Weighted clusters for the spin-1/2 XXZ model in a field on the checkerboard lattice, J = (1, 1), Δ = 3, h = 3

Spins 1/2 sit on the infinite checkerboard lattice (a square lattice with both diagonals in every other square). Its 2D cell has two sites (A1, A2), and A2(1,0) is A2 shifted by (1,0) cells. Each cell's six bonds form two symmetry classes:
class 1, J₁ = 1: A1–A2, A1–A2(1,0), A1–A2(0,1), A1–A2(1,1) (making a connected net)
class 2, J₂ = 1: A1–A1(0,1), A2–A2(1,0) (making chains)
H = Σ J (SˣᵢSˣⱼ + SʸᵢSʸⱼ + Δ SᶻᵢSᶻⱼ) − h Σ Sᶻᵢ counts each bond once, with Δ = 3, h = 3 and ħ = 1. Bound the ground-state energy per site, e.

Bounds are rounded outwards (lower ones down, upper ones up), and a tiny safety margin can shift even round values. Gaps and percentages come from the printed numbers.

Let t₁, t₂ be the means of ⟨SˣSˣ + SʸSʸ⟩ over each class, z₁, z₂ those of ⟨SᶻSᶻ⟩ over each class and m that of ⟨Sᶻ⟩ over the sites. Then e = 2t₁ + t₂ + 6z₁ + 3z₂ − 3m. Let each bond take the field 0.5 |J| from each end. One bond splits by its total Sᶻ, with levels −1.25, −0.25, 0.25, 1.25. Term by term, e ≥ −3 × 1.25 = −3.7500.

Any state bounds e from above. These repeat a unit along the given cell vectors, perhaps with commuting or disjoint gates on top, so that interval arithmetic can evaluate them on the infinite lattice.
optimized unit | repeated by | e ≤
four unentangled spins | (1,0) (0,2) | −0.7883
four spins with 12 commuting gates exp(−iθSᶻSᶻ), one a bond, in local axes | (1,0) (0,2) | −0.8967
one 16-site cluster | (2,−2) (1,3) | −0.9618
one 16-site cluster joined by three 4-site gates | (2,−2) (1,3) | −0.9676

For Anderson's cluster bound, spread one cell's total couplings, 4 for t₁, 2 for t₂, 12 for z₁, 6 for z₂ and −6 for m, over the matching terms in a cluster, to make an operator W. Averaged over its symmetry copies, ⟨W⟩ = 2e in the ground state, so e ≥ λ/2 for its lowest eigenvalue λ. The weights can be tuned, and other terms added with weights that cancel over equivalent places, since neither changes that average. These are six of 50 clusters tried with tuned weights, each the best trade-off of bound and simplicity in its size range, except V, picked as a weaker contrast:
I, a tetrahedron: A1, A2, A1(0,−1), A2(1,0)
II, A1 with its six neighbours: A1, A1(0,1), A1(0,−1), A2, A2(1,0), A2(0,1), A2(1,1)
III, A1 with its six neighbours and two further sites: A1, A1(0,1), A1(0,−1), A1(0,2), A1(0,−2), A2, A2(1,0), A2(0,1), A2(1,1)
IV, a class-1 square with its eight neighbours: A1, A2, A1(−1,0), A2(0,1), A1(0,1), A1(0,−1), A2(1,0), A2(−1,0), A1(−1,1), A1(−1,−1), A2(1,1), A2(−1,1)
V, a tetrahedron with eight of its twelve neighbours: A1, A2, A1(0,−1), A2(1,0), A1(1,0), A1(−1,0), A2(0,1), A2(0,−1), A1(1,−1), A1(−1,−1), A2(1,1), A2(1,−1)
VI, a class-1 square with its eight neighbours and two further sites: A1, A2, A1(−1,0), A2(0,1), A1(0,−1), A1(−1,−1), A2(1,0), A2(−1,0), A1(0,1), A1(−1,1), A2(1,1), A2(−1,1), A1(1,0), A1(−2,0)

The table has certified lower bounds on e, with the number of free weights in brackets. The gap is from a row's best bound to the best trial state's energy, relative to that energy's magnitude, 0.9676.
cluster | sites | bonds by class | equal weights | tuned weights | added pair terms | added three-site terms | gap | seconds
I | 4 | 4+2 | −1.2501 | none free | none free | none free | 29% | <0.1
II | 7 | 8+4 | −1.2845 | −1.1032 (6) | none free | −1.1003 (13) | 14% | 0.5
III | 9 | 8+6 | −1.9336 | −1.1028 (9) | −1.1024 (13) | −1.0998 (40) | 14% | 2
IV | 12 | 16+8 | −1.4296 | −1.0657 (5) | −1.0650 (9) | −1.0605 (39) | 9.6% | 6
V | 12 | 16+6 | −1.4971 | −1.2501 (7) | −1.2501 (9) | −1.2501 (39) | 29% | 4
VI | 14 | 20+8 | −1.4385 | −1.0657 (14) | −1.0649 (38) | not run | 10% | 28
On IV, tuned weights close 79% of the gap from −1.4296, added pair terms 0.15% and added three-site terms 0.97%. The 9 sites of III beat the 12 of V by 0.1503.

Number the sites of IV from 1 to 12. Each row's terms share its weight evenly.
for | terms | equal weight | mean in a ground state of that W | tuned weight
t₁ | 1–2, 1–4, 2–3, 3–4 | 1 | 0.042 | 1.56
t₁ | 1–7, 1–11, 2–6, 2–10, 3–8, 3–12, 4–5, 4–9 | 2 | −0.159 | 1.9
t₁ | 5–11, 6–7, 8–10, 9–12 | 1 | 0.053 | 0.54
t₂ | 1–5, 1–6, 2–7, 2–8, 3–9, 3–10, 4–11, 4–12 | 2 | −0.159 | 2
z₁ | 1–2, 1–4, 2–3, 3–4 | 3 | 0.147 | 3.52
z₁ | 1–7, 1–11, 2–6, 2–10, 3–8, 3–12, 4–5, 4–9 | 6 | −0.196 | 6.02
z₁ | 5–11, 6–7, 8–10, 9–12 | 3 | 0.197 | 2.46
z₂ | 1–5, 1–6, 2–7, 2–8, 3–9, 3–10, 4–11, 4–12 | 6 | −0.196 | 6
m | 1, 2, 3, 4 | −2 | −0.381 | −3.35
m | 5, 6, 7, 8, 9, 10, 11, 12 | −4 | 0.441 | −2.65
Equal weights let m be −0.381 on site 1 but 0.441 on the equivalent site 5. Tuning gives these two terms the weights −0.84 and −0.33, and both means become 0.101 in a mixture of the tuned W's lowest states. For total Sᶻ = −1, 0, 1, 2, 3, W's lowest levels are −2.1107, −2.1308, −2.1316, −2.1312, −2.0211, and no other sector goes below the least of them. With these rounded weights, interval Cholesky factorization proves W ≥ −2.1317, so e ≥ −1.0659. The table's −1.0657 comes from a separate certificate, with the weights tuned to seven decimals.

That optimum still tells apart operators that the lattice makes equivalent. Added terms equalize the set below, the best of up to four tried, using one of the four further free weights.
added terms | mean beforehand | weight
Sᶻ₁Sᶻ₈, Sᶻ₁Sᶻ₁₂, Sᶻ₃Sᶻ₇, Sᶻ₃Sᶻ₁₁, Sᶻ₂Sᶻ₅, Sᶻ₄Sᶻ₆, Sᶻ₂Sᶻ₉, Sᶻ₄Sᶻ₁₀ | 0.034 | 0.0836
Sᶻ₅Sᶻ₇, Sᶻ₅Sᶻ₁₂, Sᶻ₆Sᶻ₈, Sᶻ₆Sᶻ₁₁, Sᶻ₈Sᶻ₉, Sᶻ₉Sᶻ₁₁, Sᶻ₇Sᶻ₁₀, Sᶻ₁₀Sᶻ₁₂ | 0.013 | −0.0836
The ten earlier weights are now 1.5696, 1.9081, 0.5223, 2, 3.6091, 5.9678, 2.4231, 6, −3.3789, −2.6211. With this rounding, W ≥ −2.1305, so e ≥ −1.0653, a gain of 0.0006. The table's −1.0650 comes from a separate certificate, with all nine free weights tuned to seven decimals.

The best lower bound is the table's entry for IV with added three-site terms, whose certificate isn't printed. So −1.0605 ≤ e ≤ −0.9676, which is 0.1793 to 0.2722 below the unentangled state's −0.7883. Diagonalizing 16 sites with periods (2,2) (2,−2) gives an uncertified −1.0120.
uncertified mean | optimum of cluster IV | best trial state | difference × coefficient in e
t₁ | −0.0454 | −0.1108 | −0.1308
t₂ | −0.2387 | −0.0309 | 0.2078
z₁ | −0.0218 | −0.0510 | −0.1752
z₂ | −0.1018 | −0.0115 | 0.2709
m | 0.0983 | 0.1250 | −0.0801
The last column adds up to 0.0926, which differs from cluster IV's gap of 0.0929 owing to rounding.

Retuning cluster IV, without added terms, at other values of h gives these bounds, beside some of its uncertified means:
h | e ≥ | m
0 | −0.9725 | 0.00
1 | −0.9782 | 0.01
2 | −0.9999 | 0.03
4 | −1.1959 | 0.14
5 | −1.3900 | 0.24
7 | −1.8947 | 0.27
Used as a trial state at another h, the original ground state has energy e + (−m)(h − 3), which can't be below that row's bound. Since e ≤ −0.9676, h = 5 gives m ≤ (−1.3900 + 0.9676)/(−2) ≤ 0.212 and h = 0 gives m ≥ (−0.9725 + 0.9676)/3 ≥ −0.002.